Two-electron density-matrix bounds for quintet TcO⁺ at 3.4 Å, (10e, 9o)

The bond is stretched from 1.68 to 3.4 Å. H is the Coulomb Hamiltonian of 10 electrons in the 9 natural orbitals of a ⁵B₂ CASSCF/def2-SVP (core potential on Tc) solution, with 6 inner orbitals (4 a₁, 1 b₁, 1 b₂) kept full. This finite model is defined by its integrals in double precision, and its lower bounds say nothing about the continuum.

Orbitals (C2v labels; main atomic weights):
1 (b₁): O 2pπ
2 (a₁): σ; O 2p 53%, Tc 5s 38%
3 (b₂): π; Tc 4d 50%, O 2p 50%
4 (b₁): Tc 4dπ
5 (a₁), 6 (a₂): Tc 4dδ
7 (a₁): σ on Tc; Tc 4d 86%, Tc 5s 13%
8 (b₂): π*; O 2p 50%, Tc 4d 50%
9 (a₁): σ*; O 2p 47%, Tc 5s 44%

The determinant Φ with occupations |222111100⟩ and unpaired spins up lies at −154.0666 hartree. E is H's lowest quintet eigenvalue, in millihartree (mEh) from there, and −E will be called the correlation energy. How closely does each positivity condition bound E, and what does it forbid?

Energy bounds are rounded outwards (lower ones down, upper ones up). The gaps and percentages that follow come from the printed numbers, and are rounded down where marked ≥.

⟨H⟩ is linear in the one- and two-electron density matrices (the moments), so its minimum under conditions that every state obeys is a lower bound, here certified in interval arithmetic. The minimizing moments are called the optimum. With annihilators a, occupations n = a†a and their total N, ⟨B†B⟩ ≥ 0 for any linear combination B of monomials aa (D), a†a† (Q) or a†a (G). For aaa (T1) or a†aa (T2), the three-electron terms cancel in ⟨B†B + BB†⟩ ≥ 0. With S_z = S = 2, the sum rules are ⟨X(N↑ − 7)⟩ = ⟨X(N↓ − 3)⟩ = ⟨XS₊⟩ = 0 for X = 1 or a†a. They fix 21 ↑↑, 21 ↑↓ and 3 ↓↓ electron pairs, and 1, 12 and 15 hole pairs. The 1,279 distinct moments fill blocks of these sizes.
operators | A₁ | A₂ | B₁ | B₂
D, Q, ΔS_z = 0 | 25 | 16 | 20 | 20
D, Q, ΔS_z = ±1 | 8 | 8 | 10 | 10
G, ΔS_z = 0 | 50 | 32 | 40 | 40
G, ΔS_z = ±1 | 25 | 16 | 20 | 20
T1, ΔS_z = ±1/2 | 80 | 80 | 82 | 82
T1, ΔS_z = ±3/2 | 16 | 24 | 22 | 22
T2, ΔS_z = ±1/2 | 276 | 249 | 264 | 264
T2, ΔS_z = ±3/2 | 80 | 80 | 82 | 82

H couples Φ by V = 391 mEh to a function with occupations |211111111⟩ that lies Δ = 540 above it, so those two alone reach about Δ/2 − √(V² + Δ²/4) = −205. Full CI (670 ⁵B₂ functions) gives a state Ψ with the leading weights |211111111⟩ 0.175, |221111110⟩ 0.148, |222111100⟩ 0.114, |212111101⟩ 0.113, |220111120⟩ 0.109, |210111121⟩ 0.108 and occupations 2.000, 1.138, 1.014, 1.000, 1.000, 1.000, 1.000, 0.986, 0.862. With such a weight, Φ may lie well above the Hartree–Fock determinant, which would make relative gaps look smaller. Ψ proves E ≤ −535.6568 and is numerically exact, so a lower bound's gap to that is its own slack. Among cheaper upper bounds, CISD (121 functions) gives −426, CISDT (397 functions) gives −507 and CISDTQ (625 functions) gives −535.6557, with excitations counted by orbital occupations.

In the ladder, Pauli caps each spin orbital at one electron. An eigenvalue is the least value of a condition's mean square over B with coefficients of norm 1, and the last column has those below −10⁻⁵ of the next two conditions, at each optimum.
conditions | E ≥ | gap | gap over −E | seconds | eigenvalues
D | −9669 | 9133.3432 | 1705% | 0.9 | Q −4.0, G −23
D+Pauli | −8249 | 7713.3432 | 1440% | 0.9 | Q −1.0, G −6.9
DQ | −2303 | 1767.3432 | 330% | 1.2 | G −1.4, T1 −0.50
DG | −577.3 | 41.6432 | 7.8% | 1.3 | Q −0.22, T1 −0.20
DQG | −536.075 | 0.4182 | 0.078% | 1.8 | T1 −0.026, T2 −0.065
DQG+T1 | −535.7052 | 0.0484 | 0.0090% | 3.2 | T2 −0.0031
DQG+T2 | −535.6602 | 0.0034 | 0.00063% | 20 | T1 −0.00001
DQG+T1+T2 | −535.6595 | 0.0027 | 0.00050% | 24 | –

D alone lets orbital 5 [Tc 4dδ] hold 4.99 electrons, and Pauli closes 16% of the D gap.

The D+Pauli optimum violates Q, for example on orbitals 5, 6 [Tc 4dδ]. For B = a†₅↑a†₆↑, B†B = (1−n₅↑)(1−n₆↑) = 1 − n₅↑ − n₆↑ + n₅↑n₆↑ has the mean 0.003 in Ψ, but −0.998 in that optimum. In all, Q closes 77% of the D+Pauli gap. Imposing this inequality alone gives E ≥ −8229, or 0.3% of the gain from Q. All of Q on these 2 orbitals gives E ≥ −8223, or 0.4% of that gain.

The DQ optimum violates G, for example on orbitals 1 [O 2pπ] and 7 [σ on Tc]. For B = a†₁↑a₇↓, B†B = (1−n₁↑)n₇↓ = n₇↓ − n₁↑n₇↓ has the rounded mean 0.000 in Ψ, but −0.355 in that optimum. In all, G closes 99.98% of the DQ gap. Imposing this inequality alone gains next to nothing. All of G on these 2 orbitals gains next to nothing.

The DG optimum violates Q, for example on orbital 1 [O 2pπ]. For B = a†₁↑a†₁↓, B†B = (1−n₁↑)(1−n₁↓) = 1 − n₁↑ − n₁↓ + n₁↑n₁↓ has the rounded mean 0.000 in Ψ, but −0.115 in that optimum. In all, Q closes 99% of the DG gap. Imposing this inequality alone gives E ≥ −565.5, or 29% of the gain from Q.

The DQG optimum violates T1, for example on orbitals 3 [π], 7 [σ on Tc] and 8 [π*]. Take B₁ = a₈↓a₈↑a₇↓ and B₂ = a₈↓a₇↑a₃↓ (braces are anticommutators).
rounded mean of | Ψ | DQG
{B₁†, B₁} = n₇↓n₈↑n₈↓ + (1−n₇↓)(1−n₈↑)(1−n₈↓) = 1 − n₇↓ − n₈↑ − n₈↓ + n₇↓n₈↑ + n₇↓n₈↓ + n₈↑n₈↓ | 0.298 | 0.285
{B₂†, B₂} = n₃↓n₇↑n₈↓ + (1−n₃↓)(1−n₇↑)(1−n₈↓) | 0.051 | 0.034
{B₁†, B₂} = [n₈↓ + (1−n₈↓)]a†₇↓a†₈↑a₇↑a₃↓ = a†₇↓a†₈↑a₇↑a₃↓ | −0.106 | −0.107
In the last column the cross term's size exceeds the Cauchy–Schwarz limit √(0.285×0.034) = 0.098. For B = B₁ + 3B₂, ⟨B†B + BB†⟩ = 0.285 + 9×0.034 − 6×0.107 = −0.051, against 0.121 in Ψ. In all, T1 closes 88% of the DQG gap. Imposing this 2×2 block alone gains next to nothing. All of T1 on these 3 orbitals gives E ≥ −536.072, or 0.8% of the gain from T1.

The DQG optimum violates T2, for example on orbitals 3 [π], 7 [σ on Tc] and 8 [π*]. Take B₁ = a†₇↑a₈↓a₈↑ and B₂ = a†₇↓a₈↓a₃↓.
rounded mean of | Ψ | DQG
{B₁†, B₁} = (1−n₇↑)n₈↑n₈↓ + n₇↑(1−n₈↑)(1−n₈↓) = n₇↑ − n₇↑n₈↑ − n₇↑n₈↓ + n₈↑n₈↓ | 0.298 | 0.286
{B₂†, B₂} = n₃↓(1−n₇↓)n₈↓ + (1−n₃↓)n₇↓(1−n₈↓) | 0.051 | 0.034
{B₁†, B₂} = [n₈↓ + (1−n₈↓)]a†₇↓a†₈↑a₇↑a₃↓ = a†₇↓a†₈↑a₇↑a₃↓ | −0.106 | −0.107
In the last column the cross term's size exceeds the Cauchy–Schwarz limit √(0.286×0.034) = 0.099. For B = B₁ + 3B₂, ⟨B†B + BB†⟩ = 0.286 + 9×0.034 − 6×0.107 = −0.050, against 0.121 in Ψ. In all, T2 closes 99.2% of the DQG gap. Imposing this 2×2 block alone gains next to nothing. All of T2 on these 3 orbitals gives E ≥ −536.073, or 0.5% of the gain from T2.

The DQG+T1 optimum violates T2, for example on orbitals 1 [O 2pπ], 5 [Tc 4dδ] and 7 [σ on Tc]. Take B₁ = a†₁↑a₅↑a₁↓ and B₂ = a†₇↑a₅↓a₅↑.
rounded mean of | Ψ | DQG+T1
{B₁†, B₁} = (1−n₁↑)n₁↓n₅↑ + n₁↑(1−n₁↓)(1−n₅↑) = n₁↑ − n₁↑n₁↓ − n₁↑n₅↑ + n₁↓n₅↑ | 0.00000 | 0.00057
{B₂†, B₂} = n₅↑n₅↓(1−n₇↑) + (1−n₅↑)(1−n₅↓)n₇↑ | 0.00000 | −0.00003
{B₁†, B₂} = −[n₅↑ + (1−n₅↑)]a†₁↓a†₇↑a₅↓a₁↑ = −a†₁↓a†₇↑a₅↓a₁↑ | 0.00000 | 0.00024
The last column's −0.00003 for B₂ is already impossible, and the cross term makes it worse. For B = B₁ − 2B₂, ⟨B†B + BB†⟩ = 0.00057 − 4×0.00003 − 4×0.00024 = −0.00051, against 0.00000 in Ψ. In all, T2 closes 94% of the DQG+T1 gap. Imposing this 2×2 block alone gives E ≥ −535.7050, or 0.4% of the gain from T2. All of T2 on these 3 orbitals gives E ≥ −535.7048, or 0.9% of that gain.

The optima's moments, here and above, are uncertified. In this selection, n with no arrow counts both spins, and S is an orbital's spin.
rounded mean of | Ψ | DQG+T1+T2 | DQG+T1 | DQG | DQ
n₁ | 2.000 | 2.000 | 1.999 | 1.996 | 1.244
n₂ | 1.138 | 1.138 | 1.140 | 1.154 | 1.249
n₃ | 1.014 | 1.014 | 1.016 | 1.020 | 1.053
n₄ | 1.000 | 1.000 | 1.000 | 1.000 | 1.115
n₅, n₆ | 1.000 | 1.000 | 1.000 | 1.000 | 1.002
n₇ | 1.000 | 1.000 | 1.000 | 1.000 | 1.102
n₈ | 0.986 | 0.986 | 0.984 | 0.981 | 1.044
n₉ | 0.862 | 0.862 | 0.860 | 0.847 | 1.190
a†₉↑a†₉↓a₂↓a₂↑ | −0.295 | −0.295 | −0.297 | −0.327 | 0.025
a†₈↑a†₈↓a₃↓a₃↑ | −0.292 | −0.292 | −0.291 | −0.276 | −0.102
S₅·S₆ | 0.250 | 0.250 | 0.250 | 0.250 | 0.164
S₃·S₈ | 0.104 | 0.104 | 0.104 | 0.111 | 0.297

So −535.6595 ≤ E ≤ −535.6568. CISD provably holds at least 426/536.075 ≥ 79.4% of the correlation energy by DQG, and 426/535.6595 ≥ 79.5% by DQG+T1+T2.